Ten strictly correlated electrons in a dome-shaped dot with a power-law core

In the continuous plane, ten electrons have a density ρ that is the sum of a part ∝ (1 + r²/4)⁻⁴, holding 6, and a part ∝ √(1 − r²/16) for r < 4, holding 4. Pairs at distance d repel with w = 1/d. V is the least mean repulsion of any plan, a joint distribution of the 10 positions with density ρ.

Bounds on V and on integrals are rounded outwards (lower ones down, upper ones up), and percentages come from the printed numbers unless stated otherwise. The tangent's constant term is rounded down.

For a closed-form bound, project each position stereographically to a unit vector X in three dimensions, with r = 1.2 on the equator. Then 1/d = cc′/|X − X′| for c² = 2.4/(1.44 + r²). By its tangent in |X − X′|² near 1.5², 1/|X − X′| is at least 0.7037 + 0.2963 X·X′. The pair sums are squares of Σc and ΣcX less self-terms, and a mean square is at least the squared mean. With ∫ρc ≥ 8.262, ∫ρc² ≤ 7.567 and |∫ρcX| ≥ 0.70, this gives V ≥ ½[0.7037(8.262² − 7.567) + 0.2963(0.70² − 7.567)] ≥ 20.3.

Upper bounds. The mean number N(r) within r is 1, 2, … at r = 0.476, 0.713, 0.933, 1.16, 1.43, 1.75, 2.15, 2.63, 3.20. Cut ρ into 2000 thin annuli of equal weight, deal them into 200 equally likely configurations, optimize each one's angles and rotate it at random. Placing electrons at N(r) = t, 1 + t, 2 + t, … for 0 < t < 1 gives V ≤ 22.073, the zigzag t, 2 − t, 2 + t, 4 − t, 4 + t, … gives 21.974, and annealing the deal gives 21.945 (6 s).

Lower bounds. Suppose w ≥ g = u(r) + u(r′) + Σ_{l≤L} K_l(r, r′) cos lθ at all radii and mutual angles θ, where each kernel K_l is positive semidefinite. Summed over all pairs and self-pairs, its term is a sum of squared multipole moments, which average at least those of ρ (zero for l > 0). So V ≥ 9∫ρu + ½∬ρρK₀ − ½Σ∫ρK_l(r, r). A semidefinite program finds g in 18 radial splines, and interval arithmetic checks it everywhere, lowering it slightly where needed. Gaps to the best plan are relative to its repulsion:
L | unknowns | V ≥ | gap | time | g at r = r′ = 1.4
0 | 171 | 16.778 | 24% | 5 s | 0.357
1 | 342 | 20.601 | 6.1% | 10 s | 0.499 + 0.188 cos θ
2 | 513 | 21.621 | 1.5% | 10 s | 0.576 + 0.295 cos θ + 0.077 cos 2θ
3 | 684 | 21.865 | 0.36% | 14 s | 0.620 + 0.362 cos θ + 0.121 cos 2θ + 0.032 cos 3θ
4 | 855 | 21.889 | 0.26% | 18 s | 0.638 + 0.389 cos θ + 0.144 cos 2θ + 0.046 cos 3θ + 0.009 cos 4θ
6 | 1197 | 21.893 | 0.24% | 26 s | 0.637 + 0.388 cos θ + 0.144 cos 2θ + 0.045 cos 3θ + 0.009 cos 4θ
Terms of g under 0.0005 in size are left out.

So 21.893 ≤ V ≤ 21.945. What follows is uncertified. In the best plan, multipole fluctuations account for 2% of the unrounded gap (l = 0), 9% (l = 1), 2% (l = 2), 3% (l = 3) and 3% (l = 4). The rest is any other l, w − g on the plan's pairs, and discretization.

The bound's derivative approximates the Kantorovich potential v = δV/δρ; a trap −v would balance the repulsion. The last three columns are averages over the best plan, for an electron at r and for the count within r:
r | N(r) | ρ | v − v(3.8) | r² × outward force | distance to nearest neighbour | count's variance
0.2 | 0.19 | 1.5 | 5.06 | 0.03 | 0.94 | 0.15
0.36 | 0.60 | 1.4 | 4.87 | 0.19 | 0.91 | 0.24
0.62 | 1.59 | 1.1 | 4.40 | 0.82 | 0.92 | 0.32
0.84 | 2.58 | 0.86 | 3.92 | 1.59 | 0.96 | 0.37
1.1 | 3.73 | 0.61 | 3.34 | 2.64 | 1.1 | 0.29
1.3 | 4.53 | 0.46 | 2.92 | 3.49 | 1.1 | 0.58
1.6 | 5.56 | 0.31 | 2.34 | 4.60 | 1.3 | 0.43
1.9 | 6.40 | 0.21 | 1.84 | 5.49 | 1.5 | 0.39
2.4 | 7.54 | 0.14 | 1.17 | 6.61 | 1.8 | 0.48
2.9 | 8.49 | 0.098 | 0.656 | 7.59 | 2.1 | 0.25
3.5 | 9.46 | 0.063 | 0.191 | 8.23 | 2.5 | 0.25
3.8 | 9.82 | 0.040 | 0 | 8.52 | 2.7 | 0.15

How closely the rounded series for g follow w at r = r′ = 1.4 (rounded and not yet lowered, they can slightly exceed it):
θ | w | L = 1 | L = 2 | L = 4 | L = 6
15° | 2.736 | 0.681 | 0.928 | 1.175 | 1.173
30° | 1.380 | 0.662 | 0.870 | 1.042 | 1.041
45° | 0.933 | 0.632 | 0.785 | 0.872 | 0.871
60° | 0.714 | 0.593 | 0.685 | 0.710 | 0.710
75° | 0.587 | 0.548 | 0.586 | 0.586 | 0.585
90° | 0.505 | 0.499 | 0.499 | 0.503 | 0.502
105° | 0.450 | 0.450 | 0.433 | 0.450 | 0.448
120° | 0.412 | 0.405 | 0.390 | 0.413 | 0.412
150° | 0.370 | 0.336 | 0.359 | 0.369 | 0.368
180° | 0.357 | 0.311 | 0.358 | 0.356 | 0.357

Each program's dual is a relaxed pair distribution. In any plan 10 + 2⟨Σ_{i<j} cos lθ⟩ is a mean square, but these distributions need to keep it nonnegative only for l ≤ L:
l | L = 1 | L = 2 | L = 4 | L = 6 | plan
1 | 0.1 | 0.2 | 0.4 | 0.3 | 0.2
2 | −72 | 1.4 | 0.4 | 0.4 | 0.3
3 | 34 | −58 | 2.8 | 3 | 2.0
4 | 77 | 46 | 8 | 6 | 4
5 | −23 | 8 | 11 | 8 | 4
6 | −38 | 51 | 31 | 36 | 32

Some of the plan's configurations, as radii and angles from the outermost, with their repulsion before rounding:
3.3 at 0°, 3.0 at 125°, 2.6 at 276°, 2.4 at 202°, 1.2 at 27°, 1.2 at 91°, 1.0 at 317°, 0.90 at 162°, 0.81 at 241°, 0.15 at 46°: repulsion 21.8
3.6 at 0°, 2.8 at 141°, 2.5 at 279°, 2.1 at 211°, 1.4 at 37°, 1.2 at 99°, 1.1 at 329°, 0.78 at 168°, 0.71 at 254°, 0.25 at 43°: repulsion 21.9
3.3 at 0°, 3.3 at 159°, 2.0 at 292°, 2.0 at 227°, 1.5 at 49°, 1.5 at 111°, 0.91 at 344°, 0.90 at 175°, 0.58 at 260°, 0.33 at 79°: repulsion 22.0
3.8 at 0°, 2.7 at 165°, 2.3 at 289°, 1.8 at 54°, 1.7 at 226°, 1.4 at 114°, 1.1 at 348°, 0.68 at 176°, 0.57 at 276°, 0.39 at 59°: repulsion 22.0
3.4 at 0°, 3.2 at 180°, 1.8 at 301°, 1.8 at 59°, 1.7 at 122°, 1.7 at 238°, 0.95 at 0°, 0.84 at 180°, 0.45 at 274°, 0.45 at 86°: repulsion 22.1